Driven Jaynes–Cummings model: lowest level of a sector

A doublet (σz = ±1, σ₊ = σ₋† = |↑⟩⟨↓|) couples to an untruncated oscillator a. In units of a's quantum,
H = a†a + 1.5σz + 0.6(aσ₊ + a†σ₋) + 0.5(σ₊ + σ₋).
Enclose the lowest energy E among the states that H connects to |0,↓⟩ (no quanta).

Bounds are rounded outwards (lower ones down, upper ones up). Gaps, misses and percentage errors come from the printed numbers.

aσ₊ annihilates |0,↓⟩, and σ₊ and a†σ₋ alternately generate |0,↓⟩, |0,↑⟩, |1,↓⟩, |1,↑⟩, |2,↓⟩, …. In this chain d(n) = ⟨n|H|n⟩ and β(n) = ⟨n−1|H|n⟩², counting sites from 0.
|j,↓⟩: d(2j) = j − 1.5, β(2j) = 0.36j.
|j,↑⟩: d(2j+1) = j + 1.5, β(2j+1) = 0.25.
Thus d = −1.5, 1.5, −0.5, 2.5, 0.5, 3.5, 1.5, 4.5, … and β = 0, 0.25, 0.36, 0.25, 0.72, 0.25, 1.08, 0.25, ….

For any weight q > 0, a link can lower the energy by at most qψ(n)² + (β/q)ψ(n−1)², by a completed square. So H ≥ diag R, with R(n) = d(n) − q(n) − β(n+1)/q(n+1) and q(0) = 0. The weights q(2j) = j and q(2j+1) = 2.5 give
R(2j) = j − 1.5 − j − 0.1 = −1.6,
R(2j+1) = j + 1.5 − 2.5 − 0.36 = j − 1.36.
So R = −1.6, −1.36, −1.6, −0.36, −1.6, … and E ≥ R(0) = −1.6.

Now keep sites 0 to 3 exact. For the tail, q(2j) = 0.9j and q(2j+1) = 2.5 give
R(2j) = j − 1.5 − 0.9j − 0.1 = 0.1j − 1.6,
R(2j+1) = j + 1.5 − 2.5 − 0.4 = j − 1.4.
Beyond site 3, R(n) ≥ R(4) = −1.4 ≥ x = −1.5914, so there the pivots of H − x, eliminated inwards by p(n) = d(n) − x − β(n+1)/p(n+1), are at least q(n). From q(4) = 1.8, rounding down:
p(3): 4.0914 − 0.72/1.8 → 3.6914
p(2): 1.0914 − 0.25/3.6914 → 1.0236
p(1): 3.0914 − 0.36/1.0236 → 2.7397
p(0): 0.0914 − 0.25/2.7397 → 0.0001
All are positive, so E ≥ −1.5914. The state ψ = (100, −18, 11, −1) has Σψ² = 10446 and Σdψ² = −15000 + 486 − 60.5 + 2.5 = −14572, and the links subtract 2(1800√0.25 + 198√0.36 + 11√0.25) ≥ 2048.6, so ⟨H⟩ ≤ (−14572 − 2048.6)/10446 ≤ −1.591.

The coupling lowers the level by S = d(0) − E ≈ 0.0912. Each row is a separate certificate, whose pivots keep more digits than the worked ones.
last site kept | lower (pivots) | upper (chain cut there) | gap/S | time
1 | −1.593 | −1.581 | 0.13 | 2 ms
2 | −1.5917 | −1.5905 | 0.013 | 2 ms
3 | −1.591257 | −1.591184 | 8.0e-4 | 3 ms
4 | −1.5912489 | −1.5912454 | 3.8e-5 | 3 ms
5 | −1.59124720 | −1.59124705 | 1.6e-6 | 3 ms
6 | −1.5912471821 | −1.5912471776 | 4.9e-8 | 2 ms

The bound −1.6 misses by 9.6% of S, of which 90.2% is ⟨R⟩ − R(0) and 9.8% the dropped squares. Uncertified, ⟨a†a⟩ ≈ 0.0112 and ⟨σz⟩ ≈ −0.936.

Second-order perturbation theory about site 0 gives −1.5 − 0.25/3 ≈ −1.58333, which is too high by 8.7% of S. Fourth order adds (0.25/3²)(0.25/3 − 0.36/1) ≈ −0.00769, and the sum, −1.59102, is too high by 0.25% of S.

With the couplings scaled by λ, new round weights, and the miss and S taken from each row's upper bound:
λ | bound from the least R | E | its miss/S
0.25 | −1.50625 | [−1.50524, −1.50523] | 20%
0.5 | −1.52500 | [−1.52132, −1.52131] | 17%
1.5 | −1.8100 | [−1.7280, −1.7279] | 36%
2 | −2.0000 | [−1.9562, −1.9561] | 9.6%
3 | −3.240 | [−2.711, −2.710] | 44%